Low levels of a sum of two powers, bounded by tangent power laws

In the continuum in three dimensions, H = −∇² + V(r) (ħ = 1, mass ½), with V(r) = r^(1/3) − 15/r. A level (n,ℓ) has n radial nodes and angular momentum ℓ. Bound (0,0), (0,1), (0,2), (0,3), (2,0), (1,2), (0,4), (2,1) and (1,3), with errors relative to each level's kinetic energy.

Bounds are rounded outwards (lower ones down, upper ones up). Errors and gaps come from the printed numbers.

Here V′ = 15/r² + 1/(3r^(2/3)) is positive, and V″ = −30/r³ − 2/(9r^(5/3)). If V is a convex function of h(r), each tangent c + a h lies below V and bounds every level from below, by min–max. Concavity gives upper bounds. Any contact radius t is valid. The tables round the best t, and give the tangent's a and c, the level in the potential a h, and the bound that results. Errors are measured from the middle of the node count's intervals, in the last table.

For h = −1/r, rV″ + 2V′ = 4/(9r^(2/3)) is positive, so V is convex in h. Then a = 15 + t^(4/3)/3 and c = 4t^(1/3)/3. The Coulomb levels give E ≥ c − 0.25a²/N², with N = n + ℓ + 1. This is best where t³V′ = 15t + t^(7/3)/3 equals 2N².
level | N | t | a | c | level of a h | lower | error
(0,0) | 1 | 0.133 | 15.02263 | 0.6806 | −56.4199 | −55.740 | 0.094%
(0,1) | 2 | 0.53 | 15.14297 | 1.0790 | −14.3318 | −13.253 | 0.30%
(0,2) | 3 | 1.17 | 15.411 | 1.4050 | −6.5972 | −5.193 | 0.58%
(0,3) | 4 | 2 | 15.840 | 1.6799 | −3.9204 | −2.241 | 0.87%
(2,0) | 3 | 1.17 | 15.411 | 1.405 | −6.597 | −5.20 | 2.0%
(1,2) | 4 | 2 | 15.840 | 1.6799 | −3.9204 | −2.241 | 2.3%
(0,4) | 5 | 3 | 16.4422 | 1.9230 | −2.7035 | −0.781 | 1.2%
(2,1) | 4 | 2 | 15.84 | 1.6799 | −3.9204 | −2.25 | 3.6%
(1,3) | 5 | 3 | 16.4422 | 1.9230 | −2.7035 | −0.781 | 3.1%

For h = r², rV″ − V′ = −45/r² − 5/(9r^(2/3)) is negative, so V is concave in h. Then a = 7.5/t³ + 1/(6t^(5/3)) and c = 5t^(1/3)/6 − 22.5/t. The oscillator gives E ≤ c + M√a, with M = 4n + 2ℓ + 3. This is best where t³V′ = 15t + t^(7/3)/3 equals 0.5M².
level | M | t | a | c | level of a h | upper | error
(0,0) | 3 | 0.3 | 279.0 | −74.44 | 50.11 | −24.3 | 56%
(0,1) | 5 | 0.82 | 13.835 | −26.66 | 18.60 | −8.0 | 36%
(0,2) | 7 | 1.57 | 2.017 | −13.363 | 9.941 | −3.42 | 26%
(0,3) | 9 | 2.5 | 0.5162 | −7.869 | 6.466 | −1.40 | 20%
(2,0) | 11 | 3.6 | 0.18046 | −4.9728 | 4.6729 | −0.29 | 72%
(1,2) | 11 | 3.6 | 0.18046 | −4.9728 | 4.6729 | −0.29 | 47%
(0,4) | 11 | 3.6 | 0.18046 | −4.9728 | 4.6729 | −0.29 | 17%
(2,1) | 13 | 4.8 | 0.08002 | −3.282 | 3.677 | 0.40 | 63%
(1,3) | 13 | 4.8 | 0.08002 | −3.282 | 3.677 | 0.40 | 40%

For h = √r, rV″ + V′/2 = −22.5/r² − 1/(18r^(2/3)) is negative, so V is concave in h. Then a = 30/t^(3/2) + 2/(3t^(1/6)) and c = t^(1/3)/3 − 45/t. By scaling, E ≤ c + ε a^(4/5), where ε is a node-count bound for −∇² + √r.
level | ε | t | a | c | level of a h | upper | error
(0,0) | 1.8334 | 0.23 | 272.83 | −195.45 | 162.92 | −32.5 | 41%
(0,1) | 2.3005 | 0.69 | 53.05 | −64.92 | 55.15 | −9.7 | 25%
(0,2) | 2.6576 | 1.4 | 18.7408 | −31.770 | 27.715 | −4.05 | 17%
(0,3) | 2.9545 | 2.3 | 9.1809 | −19.125 | 17.410 | −1.71 | 13%
(2,0) | 3.0512 | 2.7 | 7.3270 | −16.203 | 15.011 | −1.19 | 58%
(1,2) | 3.1204 | 3 | 6.3286 | −14.519 | 13.654 | −0.86 | 33%
(0,4) | 3.2124 | 3.4 | 5.3289 | −12.734 | 12.250 | −0.48 | 9.9%
(2,1) | 3.2859 | 3.7 | 4.75126 | −11.647 | 11.431 | −0.21 | 48%
(1,3) | 3.3576 | 4.1 | 4.1406 | −10.442 | 10.464 | 0.03 | 26%

A validated node count gives the true levels. They are shown with the gap between the best bounds above, the uncertified kinetic energy and mean radius, and the local power 1 + rV″/V′ there:
level | E between | envelope gap | ⟨T⟩ | ⟨r⟩ | power
(0,0) | −55.6870 and −55.6869 | 41% | 56.4 | 0.200 | −1.00
(0,1) | −13.2099 and −13.2098 | 25% | 14.3 | 0.659 | −0.98
(0,2) | −5.1546 and −5.1545 | 17% | 6.61 | 1.36 | −0.96
(0,3) | −2.2067 and −2.2066 | 13% | 3.94 | 2.26 | −0.92
(2,0) | −5.065 and −5.064 | 60% | 6.64 | 1.75 | −0.94
(1,2) | −2.1497 and −2.1496 | 35% | 3.95 | 2.64 | −0.90
(0,4) | −0.7497 and −0.7496 | 11% | 2.72 | 3.32 | −0.87
(2,1) | −2.1077 and −2.1076 | 51% | 3.97 | 2.90 | −0.89
(1,3) | −0.6950 and −0.6949 | 30% | 2.74 | 3.80 | −0.84

Of the eight steps between these levels in order of energy, the envelopes prove (0,0) < (0,1) and (0,1) < (0,2). Convexity in −1/r itself (Baumgartner–Grosse–Martin) puts (1,2) above (0,3), (2,1) above (1,2) and (1,3) above (0,4), in fact by 0.057, 0.042 and 0.055. Concavity in r² puts (2,0) below (1,2), (1,2) below (0,4) and (2,1) below (1,3), in fact by 2.9, 1.4 and 1.4.